At which order in the interaction does each density-matrix bound fail? Singlet nitroxyl (HNO), (10e, 8o)

The model geometry, chosen for the singlet, is Cs, with these bond lengths in Å: N–O 1.19; N–H 1.07. Angle: H–N–O 109°. H is the Coulomb Hamiltonian of 10 electrons in the 8 active orbitals of a ¹A′ CASSCF/cc-pVTZ solution, with 3 inner orbitals (3 a′) kept full. The orbitals listed are the canonical Hartree–Fock orbitals of this H. This finite model is defined by its integrals in double precision, and its lower bounds say nothing about the continuum.

Orbitals (Cs labels; main atomic weights):
1 (a′): σ(N–O); N 2s 47%, O 2p 40%
2 (a′): σ(N–O, N–H); N 2p 47%, O 2p 24%
3 (a′): in-plane π(N–O); O 2p 45%, N 2p 44%
4 (a″): π(N–O); O 2p 58%, N 2p 41%
5 (a′): in-plane π*(N–O); O 2p 48%, N 2p 32%
6 (a″): π*(N–O); N 2p 57%, O 2p 41%
7 (a′): σ*(N–H); H 1s 53%, N 2p 29%
8 (a′): σ*(N–O); N 2p 38%, O 2p 31%

The determinant Φ with occupations |22222000⟩ lies at −129.8348 hartree. E is H's lowest singlet eigenvalue, in millihartree (mEh) from there, and −E will be called the correlation energy. Now let F be Φ's Fock operator and H(λ) = F + λ(H − F), with integrals again in double precision. E(λ) is its lowest singlet eigenvalue minus ⟨Φ|H(λ)|Φ⟩. How do the lower bounds on E(λ)/λ² depend on λ?

Energy bounds are rounded outwards (lower ones down, upper ones up). The gaps and percentages that follow come from the printed numbers.

⟨H⟩ is linear in the one- and two-electron density matrices (the moments), so its minimum under conditions that every state obeys is a lower bound, here certified in interval arithmetic. The minimizing moments are called the optimum. With annihilators a, occupations n = a†a and their total N, ⟨B†B⟩ ≥ 0 for any linear combination B of monomials aa (D), a†a† (Q) or a†a (G). For aaa (T1) or a†aa (T2), the three-electron terms cancel in ⟨B†B + BB†⟩ ≥ 0. The moments are spin-invariant, and obey the sum rules ⟨X(N − 10)⟩ = ⟨XS_z⟩ = 0 for X = 1 or a†a.

The orbital energies are −1148, −820, −702, −598, −417, 197, 566, 870 mEh. As λ → 0, E/λ² tends to the MP2 energy. In it, moving electrons i,j → a,b gives −c(x² + y² − xy)/Δ, with the repulsion integrals x = (i,a|j,b) and y = (i,b|j,a), the rise Δ in orbital energies, and c = 1, 2 or 4 orderings of the indices. The largest terms are:
4,4 → 6,6: (4,6|4,6) = 204, so −204²/1590 = −26.2
2,4 → 6,8: (2,6|4,8) = −9 and (2,8|4,6) = −119, so −4×(9² + 119² − 9×119)/2485 = −21.2
1,4 → 6,8: (1,6|4,8) = 24 and (1,8|4,6) = 108, so −4×(24² + 108² − 24×108)/2813 = −13.7
2,2 → 8,8: (2,8|2,8) = 120, so −120²/3380 = −4.3
3,4 → 6,7: (3,6|4,7) = 2 and (3,7|4,6) = 47, so −4×(2² + 47² − 2×47)/2063 = −4.1
1,2 → 8,8: (1,8|2,8) = −85, so −2×85²/3708 = −3.9
1,1 → 8,8: (1,8|1,8) = 120, so −120²/4036 = −3.6
From unrounded integrals, all terms add up to −112.56 (uncertified).

Bounds on E/λ², from above by the numerically exact full-CI state Ψ, with each gap as a share of that correlation energy. Pauli caps each spin orbital at one electron, and – was not solved. At λ = 2, the lowest state is no longer one that resembles Φ.
λ | weight of Φ | upper | D+Pauli | DQ | DG | DQG | DQG+T1 | DQG+T1+T2
1/32 | 0.99995 | −112.95 | −126002 (111456%) | −444 (293%) | −129.50 (15%) | −118.00 (4.5%) | −115.48 (2.2%) | –
1/16 | 0.99980 | −113.35 | −64585 (56878%) | −446 (293%) | −130.14 (15%) | −118.48 (4.5%) | −115.94 (2.3%) | –
1/8 | 0.9992 | −114.2042 | −33923 (29604%) | −452 (296%) | −131.54 (15%) | −119.52 (4.7%) | −116.90 (2.4%) | −114.2065 (0.0020%)
1/4 | 0.9967 | −116.0446 | −18513 (15853%) | −466 (302%) | −134.74 (16%) | −121.87 (5.0%) | −119.09 (2.6%) | −116.0584 (0.012%)
1/2 | 0.9855 | −120.3990 | −10628 (8727%) | −506 (320%) | −143.1 (19%) | −127.81 (6.2%) | −124.53 (3.4%) | −120.4846 (0.071%)
1 | 0.924 | −133.089 | −6507 (4789%) | −709 (433%) | −176.3 (32%) | −146.99 (10%) | −141.62 (6.4%) | −133.700 (0.46%)
2 | 0.001 | −275.95 | −3882 (1307%) | −1032 (274%) | −350.8 (27%) | −305.8 (11%) | −294.08 (6.6%) | −280.18 (1.5%)
−1/2 | 0.9888 | −107.7764 | −16118 (14855%) | −419 (289%) | −123.41 (15%) | −112.77 (4.6%) | −110.83 (2.8%) | −107.8340 (0.053%)
−1 | 0.950 | −107.565 | −8903 (8177%) | −433 (303%) | −129.5 (20%) | −116.29 (8.1%) | −114.11 (6.1%) | −108.031 (0.43%)
seconds at λ = 1 | – | – | 0.1 | 0.1 | 0.2 | 0.2 | 0.6 | 5.0

If a gap in E goes as λᵖ, then doubling λ multiplies the gap in E/λ² by 2ᵖ⁻².
conditions | λ | p
D+Pauli | 1/32 to 1/16 | 2 + log₂(64471.65/125889.05) = 1.0
DQ | 1/32 to 1/16 | 2 + log₂(332.65/331.05) = 2.0
DG | 1/32 to 1/16 | 2 + log₂(16.79/16.55) = 2.0
DQG | 1/32 to 1/16 | 2 + log₂(5.13/5.05) = 2.0
DQG+T1 | 1/32 to 1/16 | 2 + log₂(2.59/2.53) = 2.0
DQG+T1+T2 | 1/8 to 1/4 | 2 + log₂(0.0138/0.0023) = 4.6
To judge by these couplings: D+Pauli fails already at first order; DQ, DG, DQG and DQG+T1 get the second-order (MP2) term wrong; DQG+T1+T2 has an error that falls much faster than λ².

An eigenvalue is the least value of a condition's mean square over B with coefficients of norm 1. These are uncertified, like the moments below (– if above −10⁻⁵).
λ | 1/8 | 1/4 | 1/2 | 1 | 2 | −1/2 | −1
G at the DQ optimum | −0.017 | −0.070 | −0.28 | −1.1 | −1.8 | −0.19 | −0.61
T1 at the DQG optimum | −0.00004 | −0.00018 | −0.00089 | −0.0061 | −0.058 | −0.00047 | −0.0021
T2 at the DQG optimum | −0.00008 | −0.00034 | −0.0018 | −0.012 | −0.091 | −0.00080 | −0.0040

At λ = 1/4, the DQ optimum violates G, for example on orbital 7 [σ*(N–H)]. For B = a†₇↑a₇↓, B†B = (1−n₇↑)n₇↓ = n₇↓ − n₇↑n₇↓ has the mean 0.0002 in Ψ, but −0.0019 in that optimum.

At λ = 1/4, the DQG optimum violates T1, for example on orbitals 2 [σ(N–O, N–H)], 5 [in-plane π*(N–O)], 7 [σ*(N–H)] and 8 [σ*(N–O)]. Take B₁ = a₈↑a₅↑a₂↑ and B₂ = a₇↑a₅↑a₂↑ (braces are anticommutators).
rounded mean of | Ψ | DQG
{B₁†, B₁} = n₂↑n₅↑n₈↑ + (1−n₂↑)(1−n₅↑)(1−n₈↑) = 1 − n₂↑ − n₅↑ − n₈↑ + n₂↑n₅↑ + n₂↑n₈↑ + n₅↑n₈↑ | 0.000361 | 0.000386
{B₂†, B₂} = n₂↑n₅↑n₇↑ + (1−n₂↑)(1−n₅↑)(1−n₇↑) | 0.000199 | 0.000081
{B₁†, B₂} = [n₂↑n₅↑ − (1−n₂↑)(1−n₅↑)]a†₈↑a₇↑ = −(1 − n₂↑ − n₅↑)a†₈↑a₇↑ | −0.000173 | −0.000206
In the last column the cross term's size exceeds the Cauchy–Schwarz limit √(0.000386×0.000081) = 0.000177. For B = B₁ + 2B₂, ⟨B†B + BB†⟩ = 0.000386 + 4×0.000081 − 4×0.000206 = −0.000114, against 0.000465 in Ψ.

At λ = 1/4, the DQG optimum violates T2, for example on orbitals 1 [σ(N–O)], 4 [π(N–O)] and 6 [π*(N–O)]. Take B₁ = a†₁↓a₆↑a₁↑ and B₂ = a†₄↓a₆↑a₄↑.
rounded mean of | Ψ | DQG
{B₁†, B₁} = n₁↑(1−n₁↓)n₆↑ + (1−n₁↑)n₁↓(1−n₆↑) = n₁↓ − n₁↑n₁↓ + n₁↑n₆↑ − n₁↓n₆↑ | 0.000336 | 0.000301
{B₂†, B₂} = n₄↑(1−n₄↓)n₆↑ + (1−n₄↑)n₄↓(1−n₆↑) | 0.000026 | 0.000014
{B₁†, B₂} = [n₆↑ + (1−n₆↑)]a†₁↑a†₄↓a₄↑a₁↓ = a†₁↑a†₄↓a₄↑a₁↓ | −0.000062 | −0.000088
In the last column the cross term's size exceeds the Cauchy–Schwarz limit √(0.000301×0.000014) = 0.000065. For B = B₁ + 3B₂, ⟨B†B + BB†⟩ = 0.000301 + 9×0.000014 − 6×0.000088 = −0.000101, against 0.000198 in Ψ.

At λ = 2, the DQ optimum violates G, for example on orbitals 5 [in-plane π*(N–O)], 7 [σ*(N–H)] and 8 [σ*(N–O)]. Take B₁ = a†₅↑a₈↓ and B₂ = a†₇↑a₈↓.
rounded mean of | Ψ | DQ
B₁†B₁ = (1−n₅↑)n₈↓ = n₈↓ − n₅↑n₈↓ | 0.049 | −0.014
B₂†B₂ = (1−n₇↑)n₈↓ = n₈↓ − n₇↑n₈↓ | 0.072 | −0.064
B₁†B₂ = −n₈↓a†₇↑a₅↑ | −0.003 | 0.382
The last column's −0.064 for B₂ is already impossible, and the cross term makes it worse. For B = B₁ − B₂, ⟨B†B⟩ = −0.014 − 0.064 − 2×0.382 = −0.842, against 0.127 in Ψ.

At λ = −1, the DG optimum violates Q, for example on orbitals 3 [in-plane π(N–O)] and 5 [in-plane π*(N–O)]. For B = a†₃↑a†₅↑, B†B = (1−n₃↑)(1−n₅↑) = 1 − n₃↑ − n₅↑ + n₃↑n₅↑ has the rounded mean 0.000 in Ψ, but −0.003 in that optimum.

The DQ gap is 13 times the DG gap with repulsion (λ = 1), and 15 times it with attraction (λ = −1).